Electron capture from hydrogen (n = 2) into Al¹²⁺ (n = 15)

An electron in ℝ³ has H = −½Δ − 13/r_A − 1/r_B in atomic units, with A and B fixed R apart. In ξ = (r_A+r_B)/R and η = (r_B−r_A)/R, the level 16uσ of AlH¹³⁺ has axial angular momentum m = 0, no node in ξ and 15 nodes in η, and 17vσ has one more in η (the names are those of the united atom). How close do their energies E come for 40 ≤ R ≤ 55?

Bounds are rounded outwards (lower ones down, upper ones up). Percentages and the tables' bounds on the gap come from the printed numbers.

A's n = 15 parabolic state with n₁ = 0, n₂ = 14 has E ≈ −0.3756 − 1/R − 315/(13R²) − 633.7/R³, and B's n = 2 state with n₂ = 1 has E ≈ −1/8 − 13/R − 39/R² − 78/R³. To order 1/R these uncertified curves meet at 12/(451/1800) = 47.9, and with all their terms at 48.2. Their combinations have 14 + 1 = 15 or 16 nodes in η.

With E = −2p²/R², 2r_Ar_B(H−E) is the sum of X = −∂(ξ²−1)∂ + p²(ξ²−1) − 14Rξ on ξ > 1 and Y = −∂(1−η²)∂ + p²(1−η²) − 12Rη on |η| < 1. Both levels use X's lowest eigenvalue α, with Y's 16th or 17th β. Those never coincide, so 16uσ and 17vσ can't cross. As α + β grows with p and vanishes at a level, the level is above a trial energy exactly when α + β > 0 there. On Laguerre and Legendre series, X and Y are diagonal plus a sum of squares. Dropping the squares beyond a cut gives exact floors under α and β, and zeroing the coefficients beyond it gives ceilings.
At R = 48 and p = 22, 16uσ has α ≤ −645 and β ≤ 643, so α + β ≤ −2, and 17vσ has α ≥ −646 and β ≥ 648, so α + β ≥ 2. In Y, 484.0(1−η²) − 576.0η crests at η = −0.60 with the value 655.4, 13.1 above 16uσ's β ≈ 642.3, so the electron has to tunnel from B to A.

At 48, cuts at N Laguerre and L Legendre terms give:
N | L | 16uσ | 17vσ | apart by at least | time
3 | 29 | [−0.809, −0.414] | [−0.771, −0.381] | overlap | 20 ms
4 | 32 | [−0.617, −0.419] | [−0.532, −0.401] | overlap | 20 ms
4 | 35 | [−0.4305, −0.4220] | [−0.4174, −0.4129] | 0.0046 | 20 ms
4 | 38 | [−0.42514, −0.42414] | [−0.41571, −0.41507] | 0.00843 | 20 ms
4 | 41 | [−0.42442, −0.42435] | [−0.41531, −0.41520] | 0.00904 | 20 ms
5 | 45 | [−0.42437, −0.42436] | [−0.41522, −0.41521] | 0.00914 | 30 ms

From 40 to 55 the two trade places. The last column has each one's probability (uncertified) of being on B's side of the crest in Y's potential.
R | 16uσ | 17vσ | gap ≤ | on B
40 | [−0.475, −0.474] | [−0.433, −0.432] | 0.043 | 0.56, 0.21
43 | [−0.457, −0.456] | [−0.429, −0.428] | 0.029 | 0.72, 0.23
46 | [−0.436, −0.435] | [−0.423, −0.422] | 0.014 | 0.59, 0.35
48 | [−0.424364, −0.424363] | [−0.415212, −0.415211] | 0.00916 | 0.25, 0.68
50 | [−0.419, −0.418] | [−0.405, −0.404] | 0.015 | 0.04, 0.88
53 | [−0.413, −0.412] | [−0.389, −0.388] | 0.025 | <0.01, 0.90
55 | [−0.410, −0.409] | [−0.378, −0.377] | 0.033 | <0.01, 0.88

A table says nothing between its rows, but the product RE falls as R grows, by the virial theorem. So on a stretch [x, y] the gap is at least (y × 17vσ's floor at y − x × 16uσ's ceiling at x)/y. For instance,
on [51.6, 55], (51.6×0.414 − 55×0.378)/55 ≥ 0.0104;
on [49.8, 51.6], (49.8×0.418 − 51.6×0.396)/51.6 ≥ 0.00741;
on [48.8, 49.8], (48.8×0.4214 − 49.8×0.406)/49.8 ≥ 0.00693;
on [48.06, 48.8], (48.06×0.4241 − 48.8×0.4114)/48.8 ≥ 0.00626;
on [47.35, 48.06], (47.35×0.4274 − 48.06×0.415)/48.06 ≥ 0.00608;
on [46.42, 47.35], (46.42×0.4326 − 47.35×0.4179)/47.35 ≥ 0.00620;
on [42.7, 44.8], (42.7×0.458 − 44.8×0.426)/44.8 ≥ 0.0105;
on [40, 42.7], (40×0.474 − 42.7×0.43)/42.7 ≥ 0.0140.
9 stretches prove a gap of at least 0.00500, 22 stretches (0.7 s) prove 0.00850, and 44 stretches (1.4 s) prove 0.00900. So the least gap is in [0.00900, 0.00916], which fixes it to 1.8%; its top end is 7.3% of hydrogen's n = 2 binding energy.

The slopes of the two series differ by 12/R² + 29.5/R³ − 1667/R⁴ = 0.00516 at R = 48.0. With that, Landau–Zener theory (no bound) gives even odds of capture in one passage at the radial speed π(0.00916)²/(2 ln 2 × 0.00516) = 0.037.